Bose–Hubbard model on the square bilayer at filling 1/4

Each site of the infinite square bilayer (one layer directly above the other) holds any number of bosons, n = b†b. A site has 4 in-plane bonds and 1 interlayer bond.
H = −Σ_in-plane K_ij − Σ_interlayer K_ij + Σ u_i, with K_ij = b_i†b_j + h.c. and u = 15n(n − 1).
Bound e, the lowest energy per site at mean density ⟨n⟩ = 1/4.

Bounds and percentage ranges are rounded outwards (lower ends down, upper ends up). Gaps and other percentages come from the printed numbers.

Anderson's bound writes H as a sum of overlapping cluster Hamiltonians h, each at least its lowest level. A chemical potential handles the density: replacing u by v = u + 5n shifts e by 1.25. Each h conserves N = Σ n, so small N can be diagonalized (levels at or near the minimum are rounded down, to certified floors). For the tail of large N, h is bounded by a sum of one-site floors, since ±K_ij ≤ n_i + n_j.
An in-plane bond has h = −K₁₂ + 0.2(v₁ + v₂). On |1, 1⟩, |2, 0⟩ (symmetrized) it is [2, −2; −2, 8]. For N = 0…2 the lowest levels are 0, −0.0001, 1.394. For whole n the floor is 3n² − 3n ≥ 0 on each end, so h ≥ 0 for all N.
An interlayer bond has the same h as an in-plane bond.
So e ≥ −1.25 + 2 × (−0.0001) + 1/2 × (−0.0001) ≥ −1.251.

For the star of bonds around a site, let h be 0.51u + 1.9n at the centre, plus the mean of 0.39u + 1.29n − 2K over its 4 in-plane neighbours, plus 0.1u + 0.32n − 0.5K for its interlayer neighbour. For N = 0…6 the lowest levels are 0, −0.2575, −0.2571, −0.083, 0.257, 0.801, 2.218. For whole n the floor is 7.65n² − 8.25n ≥ 2n − 2.6 on the centre, 1.4625n² − 1.64n ≥ 2n − 2.1775 on each of 4 tips and 1.5n² − 1.68n ≥ 2n − 2.18 on one tip, so h ≥ 2N − 13.49, which is at least 0.51 from N = 7 on. The stars add up to H with u replaced by u + 3.51n, so e ≥ −0.8775 − 0.2575 ≥ −1.135.

Trial states bound e from above. The best Gutzwiller product of one-site states that was found has probabilities P(0), P(1), … ≈ 0.752, 0.246, 0.002, <0.001, … with |⟨b⟩| = 0.46. From its unrounded amplitudes, on-site energy 0.057 and hopping −1.062 give e ≤ −1.005. Products of clusters of 2 sites, holding all the interlayer bonds, give −1.010. Those of 4 sites, holding 1/4 of the in-plane bonds and all the interlayer bonds, give −1.016.

In the table, a cluster's bonds first have equal weights within a class, each with its share of its ends. Then each u, n and bond gets its own weight. The chemical potential is optimized for every entry. Sectors up to the listed N are certified one by one, on symmetric states, which hold the lowest level by Perron–Frobenius. A double star is a bond and every bond that touches it. 'With all neighbours' adds every adjacent site, and all bonds among them. Gaps from the reweighted bounds to −1.016 are relative to T = 1.07, the size of the hopping energy in the cluster product.
clusters | sites | N ≤ | states in the largest sector | e ≥ (equal) | e ≥ (reweighted) | gap | seconds
bonds | 2, 2 | 24 | 13 | −1.251 | −1.251 | 22% | 0.1
4-rings | 4, 4 | 5 | 14 | −1.251 | −1.251 | 22% | 0.05
stars | 6 | 7 | 109 | −1.139 | −1.135 | 11% | 0.09
double stars | 10, 10 | 12 | 15271 | −1.115 | −1.101 | 7.9% | 5
bonds with all neighbours | 10, 10 | 12 | 78254 | −1.110 | −1.098 | 7.7% | 27

Once averaged over the lattice's symmetries, a state has the same ⟨n⟩, ⟨u⟩ and ⟨K⟩ throughout each class, and reweighting exploits that. The optimum of the equally weighted bonds with all neighbours has these uncertified averages:
part | averages | its best share of the class's u or K
α: 2 sites of degree 5 | ⟨n⟩ = 0.27, ⟨u⟩ = 0.048 | 0.45
β: 2 sites of degree 1 | ⟨n⟩ = 0.29, ⟨u⟩ = 0.038 | 0.06
γ: 4 sites of degree 2 | ⟨n⟩ = 0.30, ⟨u⟩ = 0.038 | 0.18
δ: 2 sites of degree 2 | ⟨n⟩ = 0.34, ⟨u⟩ = 0.038 | 0.09
1 in-plane bond α–α | ⟨K⟩ = 0.46 | 0.21
2 in-plane bonds α–β | ⟨K⟩ = 0.52 | 0.17
4 in-plane bonds α–γ | ⟨K⟩ = 0.50 | 0.36
2 interlayer bonds α–δ | ⟨K⟩ = 0.48 | 0.68
2 in-plane bonds γ–γ | ⟨K⟩ = 0.57 | 0.05
1 in-plane bond δ–δ | ⟨K⟩ = 0.65 | 0.02
ε: 2 sites of degree 5 | ⟨n⟩ = 0.23, ⟨u⟩ = 0.020 | 0.12
ζ: 8 sites of degree 2 | ⟨n⟩ = 0.19, ⟨u⟩ = 0.014 | 0.10
1 interlayer bond ε–ε | ⟨K⟩ = 0.39 | 0.22
8 in-plane bonds ε–ζ | ⟨K⟩ = 0.40 | 0.19
4 interlayer bonds ζ–ζ | ⟨K⟩ = 0.37 | 0.10
After reweighting, ⟨u⟩ = 0.035 on sites, ⟨K⟩ = 0.45 on in-plane bonds and ⟨K⟩ = 0.45 on interlayer bonds. Leaving the weights of n, of u or of the bonds unoptimized gives −1.107, −1.101 or −1.108. With all weights free, also making equivalent sites agree on every P(n) up to n = 4 adds nothing visible. Thus −1.098 ≤ e ≤ −1.016, and the Gutzwiller bound is too high by 1.0% to 8.7% of T.

With the hopping scaled by s, using reweighted stars:
s | e ≥ | Gutzwiller e ≤ | its largest |⟨b⟩|
1/4 | −0.278 | −0.239 | 0.44
1/2 | −0.560 | −0.486 | 0.45
3/4 | −0.846 | −0.742 | 0.46
5/4 | −1.427 | −1.273 | 0.47
3/2 | −1.722 | −1.546 | 0.47
2 | −2.317 | −2.106 | 0.48
As e is concave in s, the true hopping energy at s = 1 is at least (−2.317 + 1.016)/1 = −1.301 and at most (−1.016 + 0.278)/0.75 = −0.984.